The 1sσ level of NeH¹⁰⁺ at R = 0.8 bohr

An electron in ℝ³ has H = −½Δ − 10/r_A − 1/r_B in atomic units, with A and B fixed 0.8 apart. In ξ = (r_A+r_B)/0.8 and η = (r_B−r_A)/0.8, 1sσ has axial angular momentum m = 0, no node in ξ and no node in η. We enclose the 1sσ eigenvalue E.

Bounds are rounded outwards (lower ones down, upper ones up). Gaps and percentages come from the printed numbers, unless stated otherwise.

At R = 0 the level is the 1s state of charge 11, at −121/2. At large R, 1sσ becomes A's n = 1 parabolic state with n₁ = 0, n₂ = 0, at −50. The multipole series −50 − 1/R estimates −51.25000, without proof.

With E = −(25/8)p², 2r_Ar_B(H−E) splits into
X = −∂(ξ²−1)∂ + p²(ξ²−1) − 8.8ξ on ξ > 1 and Y = −∂(1−η²)∂ + p²(1−η²) − 7.2η on |η| < 1.
Let α be X's lowest eigenvalue, and β Y's lowest. Both grow with p, and they cancel at the p of 1sσ. So any p and λ with α ≥ λ ≥ −β prove E ≥ −(25/8)p², and the reverse inequalities prove the reverse.

For a lower bound take p = 4.09 and λ = −0.75, and put ν = 8.8/2p = 440/409 and x = 8.18(ξ−1). Expand in Laguerre functions, f = e^(−x/2) Σ cₖLₖ(x). X is the diagonal 16.36(k+1/2) − ν(ν−1) − 8.8, plus D†D with D = x d/dx + x/2 − 31/409. D†D is a sum of squares that link neighbouring k. Dropping the squares that reach k ≥ 2 can only lower X + 0.75. It leaves a diagonal tail ≥ 32.7 and this form, exact in the proof and rounded here:
0.04846c₀² + 16.41c₁² + (0.07579c₀ + c₁)².
Gaussian elimination, here and below on the exact form, gives the pivots 0.0542 (c₀), 17.3 (c₁). Each negative one counts an eigenvalue under λ, and with no negative pivot, α ≥ −0.75.

On series Σ (2l+1)uₗPₗ(η) of Legendre polynomials, Y − 0.75 has the form Σ [(2l+1)(l²+l−7.95)uₗ² + 7.2(l+1)(uₗ−uₗ₊₁)² + 16.7281(l+1)(l+2)(uₗ−uₗ₊₂)²/(2l+3)]. Dropping the squares that reach l ≥ 6 leaves a tail ≥ 34.05 and this symmetric 6×6 band matrix:
l | diagonal | to l+1 | to l+2 | pivot
0 | 10.40 | −7.2 | −11.15 | 10.4
1 | 23.82 | −14.4 | −20.07 | 18.8
2 | 66.08 | −21.6 | −28.68 | 28.2
3 | 136.0 | −28.8 | −37.17 | 42.1
4 | 201.9 | −36 | – | 39.9
5 | 315.7 | – | – | 22.6
With no negative pivot, β ≥ 0.75 and E ≥ −(25/8)(4.09)² ≥ −52.3.

For an upper bound keep every square, but set the coefficients with k ≥ 2 or l ≥ 6 to zero, which can only raise α and β. At p = 4.04, λ = −0.8 and ν = 110/101, X + 0.8 gives
−0.01705c₀² + 16.14c₁² + (0.08911c₀ + c₁)² + (−0.9109c₁)²,
which is about −0.0091 at (c₀, c₁) = (1, 0), so α < −0.8. Y − 0.8 gives Σ [(2l+1)(l²+l−8)uₗ² + 7.2(l+1)(uₗ−uₗ₊₁)² + 16.3216(l+1)(l+2)(uₗ−uₗ₊₂)²/(2l+3)], which is about −3.3 at (u₀, u₁, u₂, u₃, u₄, u₅) = (28, 21, 12, 6, 2, 1). So β < 0.8 and E < −51.0.

Keeping N Laguerre and L Legendre terms, and tuning p, gives these bounds on E. The spreads are the distances between the two bounds on α, and on β, at the true p.
N | L | α spread | β spread | lower | upper | gap/(−E) | time
0 | 0 | – | – | −194 | none | – | 5 ms
2 | 2 | 2×10⁻⁵ | 11 | −158 | −33 | 244% | 7 ms
2 | 4 | 2×10⁻⁵ | 2 | −73.7 | −49.0 | 48% | 9 ms
2 | 6 | 2×10⁻⁵ | 0.1 | −51.88 | −51.19 | 1.3% | 10 ms
2 | 8 | 2×10⁻⁵ | 0.001 | −51.2570 | −51.2501 | 0.013% | 7 ms
2 | 10 | 2×10⁻⁵ | 4×10⁻⁶ | −51.25073 | −51.25057 | 0.00031% | 8 ms
3 | 12 | 2×10⁻⁷ | 7×10⁻⁹ | −51.2505865 | −51.2505852 | 2.5×10⁻⁶% | 6 ms
The first row, with no squares, solves 2p + 4.4/p − 19.36/p² = 16. With long cuts but one whole group of squares omitted, the bound is −121 without p²(1−η²) (136% too low), −57.5 without 7.2(1−η) (12% too low) and −51.295 without D†D (0.087% too low). The estimate −51.25000 was 0.0011% too high.

Uncertified, the eigenfunctions of X and Y for 1sσ have ⟨ξ⟩ = 1.125, ⟨ξ²⟩ = 1.280, ⟨η⟩ = 0.875 and ⟨η²⟩ = 0.781. So ⟨1/r_A⟩ = (5/2)(1.125 + 0.875)/(1.280 − 0.781) = 10.0, ⟨1/r_B⟩ = (5/2)(1.125 − 0.875)/(1.280 − 0.781) = 1.25. Their unrounded values give ⟨−½Δ⟩ = 50.0 and, by the virial theorem, dE/dR = 1.6.

Changing the number of η nodes from 0, cuts that reach a gap of 0.01% before rounding give:
level | ξ, η nodes | p | N | L | E
1sσ | 0, 0 | 4.0 | 2 | 9 | [−51.252, −51.250]
2pσ | 0, 1 | 2.1 | 2 | 8 | [−14.333, −14.331]
3dσ | 0, 2 | 1.5 | 3 | 8 | [−7.3073, −7.3071]
4fσ | 0, 3 | 1.1 | 4 | 8 | [−3.8758, −3.8757]
5gσ | 0, 4 | 0.88 | 5 | 8 | [−2.4391, −2.4388]